Stability against breakup of an exciton on a neutral donor with hole mass 1 and electron masses 10 and 1 in a plane

Four point charges move in a continuous plane, with H = Σ pᵢ²/2mᵢ + Σᵢ<ⱼ qᵢqⱼ/rᵢⱼ and ħ = 1. Particles 1 to 4 have charges +1, −1, +1, −1 and masses ∞, 10, 1, 1. E is the bottom of the spectrum. Labels such as 12 name groups of particles. Is there a bound state, and by how much?

All bounds are rounded outwards (lower ones down, upper ones up). Percentages come from the printed numbers and, except the first trial function's, are rounded down.

By the HVZ theorem the continuum starts at the lowest breakup into two fragments. A trial energy proves binding only against lower bounds on those. A fragment with no attraction counts as 0, and a pair with attraction −g/r and ν = 1/mᵢ + 1/mⱼ has −2g²/ν. Triples are bounded below by a verified local energy (Barta) or by their pairs. Upper bounds come from Gaussians or from their own breakups. Rounded outwards:
12: g = 1, ν = 0.1, energy −20
14: g = 1, ν = 1, energy −2
23: g = 1, ν = 1.1, energy [−1.81819, −1.81818]
34: g = 1, ν = 2, energy −1
123: [−20.03168, −20.00000], not shown to be below its pair 12
124: [−20.03328, −20.00000], not shown to be below its pair 12
134: [−2.01128, −2.00458], at least 0.22% below its pair 14
234: [−1.83296, −1.82553], at least 0.40% below its pair 23

The breakups are:
fragments | their charges | energy
12 + 34 | 0, 0 | −21
124 + 3 | −1, +1 | [−20.03328, −20.00000]
123 + 4 | +1, −1 | [−20.03168, −20.00000]
14 + 23 | 0, 0 | [−3.81819, −3.81818]
134 + 2 | +1, −1 | [−2.01128, −2.00458]
234 + 1 | −1, +1 | [−1.83296, −1.82553]
13 + 24 | +2, −2 | 0
The lowest is 12 + 34.

A first trial function is exp(−Σ aᵢⱼrᵢⱼ²), with a₁₂ = 160, a₁₄ = 0.011, a₂₃ = 0.0087, a₃₄ = 0.39 and the rest zero. Its kinetic energy is Σaν ≈ (160 × 0.1 + 0.011 × 1 + 0.0087 × 1.1 + 0.39 × 2) ≈ 16.80. Each ⟨1/r⟩ is √(2π/Ω), where Ω is the pair's resistance in a network of conductances aᵢⱼ: Ω₁₂ = 0.006250, Ω₁₃ = 51.55, Ω₁₄ = 51.26, Ω₂₃ = 51.55, Ω₂₄ = 51.26, Ω₃₄ = 2.533. The potential energy is −31.71 + 0.3491 − 0.3501 − 0.3491 + 0.3501 − 1.575 ≈ −33.29. The total, about −16.49, is 21% short of −21.00000.

Sums of such Gaussians, with every aᵢⱼ locally optimized as a random search adds terms, under a growing cap on their widths, give in ball arithmetic the upper bounds U. Margins are relative, and rounded down.
Gaussians | U | margin below −21.00000 | seconds
1 | −16.486 | −21.5% | 0.06
3 | −20.511 | −2.33% | 0.2
8 | −20.928 | −0.343% | 0.6
20 | −20.99540 | −0.0220% | 1.4
60 | −20.99946 | −0.00258% | 2.9
200 | −20.99978 | −0.00105% | 10
With one Gaussian, this search's gain over the function above is lost in the rounding.

The best U stays 2.2×10⁻⁴ above the fragments' upper bound, with ⟨r₂₄⟩ = 35 in the last trial state. So no binding is found, though these bounds don't exclude it. A separate splitting of H into triples gives E ≥ −21.070, so the binding energy is at most 0.0700.